Rotating before bounding: the Majorana–Hubbard model on a graph of six sites and seven bonds

The γᵢ are Hermitian, with γᵢγⱼ + γⱼγᵢ = 2δᵢⱼ, and act on 8 states, of both fermion parities. A string is a Hermitian product such as iγ₁γ₂, and squares to 1. Enclose the lowest eigenvalue E₀ of
  H = 3iγ₁γ₂ + 3iγ₁γ₃ + 3iγ₂γ₃ + 2iγ₂γ₄ + 3iγ₃γ₅ + 3iγ₄γ₅ + 2iγ₄γ₆ − γ₂γ₃γ₄γ₅

Bounds, including intermediate ones, are rounded outwards (lower ones down, upper ones up). Percentages come from the rounded numbers as printed.

A sum Σ aP of mutually anticommuting strings squares to Σ a², so it is at least −√(Σ a²). Splitting the terms into such groups,
  3iγ₁γ₂ − γ₂γ₃γ₄γ₅ ≥ −√(9 + 1) = −√10
  3iγ₁γ₃ + 3iγ₂γ₃ + 3iγ₃γ₅ ≥ −√(9 + 9 + 9) = −3√3
  2iγ₂γ₄ + 3iγ₄γ₅ + 2iγ₄γ₆ ≥ −√(4 + 9 + 4) = −√17
and E₀ ≥ −3√3 − √10 − √17 ≥ −12.4816.

A unitary U = exp(iθG/2) keeps the spectrum but changes this bound, so G and θ can be chosen to improve it. A string P that anticommutes with G becomes U†PU = cP + i·sPG, where c = cos θ and s = sin θ. G = iγ₃γ₄ with c = 0.6, s = −0.8 sends
  3iγ₁γ₃ → (9i/5)γ₁γ₃ + (12i/5)γ₁γ₄, 3iγ₂γ₃ → (9i/5)γ₂γ₃ + (12i/5)γ₂γ₄, 2iγ₂γ₄ → (6i/5)γ₂γ₄ − (8i/5)γ₂γ₃, 3iγ₃γ₅ → (9i/5)γ₃γ₅ + (12i/5)γ₄γ₅, 3iγ₄γ₅ → (9i/5)γ₄γ₅ − (12i/5)γ₃γ₅, 2iγ₄γ₆ → (6i/5)γ₄γ₆ − (8i/5)γ₃γ₆
and gives H′ = 3iγ₁γ₂ + (9i/5)γ₁γ₃ + (12i/5)γ₁γ₄ + (i/5)γ₂γ₃ + (18i/5)γ₂γ₄ − (3i/5)γ₃γ₅ + (21i/5)γ₄γ₅ + (6i/5)γ₄γ₆ − (8i/5)γ₃γ₆ − γ₂γ₃γ₄γ₅.

Grouping again,
  3iγ₁γ₂ + (9i/5)γ₁γ₃ − γ₂γ₃γ₄γ₅ ≥ −3.639
  (i/5)γ₂γ₃ − (3i/5)γ₃γ₅ − (8i/5)γ₃γ₆ ≥ −1.721
  (12i/5)γ₁γ₄ + (18i/5)γ₂γ₄ + (21i/5)γ₄γ₅ + (6i/5)γ₄γ₆ ≥ −6.149
so E₀ ≥ −11.509.

For an upper bound, use the original H and start from the state with iγ₁γ₂ = iγ₃γ₅ = iγ₄γ₆ = −1. Apply U in turn for
  G = iγ₁γ₄, c₁ = 15/17, s₁ = −8/17
  G = iγ₁γ₅, c₂ = 15/17, s₂ = 8/17
  G = iγ₅γ₆, c₃ = 15/17, s₃ = −8/17
  G = iγ₁γ₃, c₄ = 24/25, s₄ = −7/25
Only products of the fixed strings have nonzero means in the starting state, so ⟨iγ₁γ₂⟩ = −c₁c₂c₄ = −216/289, ⟨iγ₁γ₃⟩ = −s₂ = −8/17, ⟨iγ₂γ₃⟩ = c₁c₂s₄ = −63/289, ⟨iγ₂γ₄⟩ = s₁ = −8/17, ⟨iγ₃γ₅⟩ = −c₂c₃c₄ − s₁c₂s₃s₄ = −17016/24565, ⟨iγ₄γ₅⟩ = c₁s₃ = −120/289, ⟨iγ₄γ₆⟩ = −c₁c₃ = −225/289, ⟨γ₂γ₃γ₄γ₅⟩ = −s₁c₂c₃c₄ − c₂s₃s₄ = 5784/24565. This gives ⟨H⟩ = 3·(−216/289) + 3·(−8/17) + 3·(−63/289) + 2·(−8/17) + 3·(−17016/24565) + 3·(−120/289) + 2·(−225/289) − 5784/24565 ≤ −10.3654.

Hence −11.509 ≤ E₀ ≤ −10.3654, a gap of 11% of the trial energy's depth below the spectrum's mean (at 0). Numerically (uncertified) E₀ ≈ −10.5195, so the lower bound has 87% of the slack.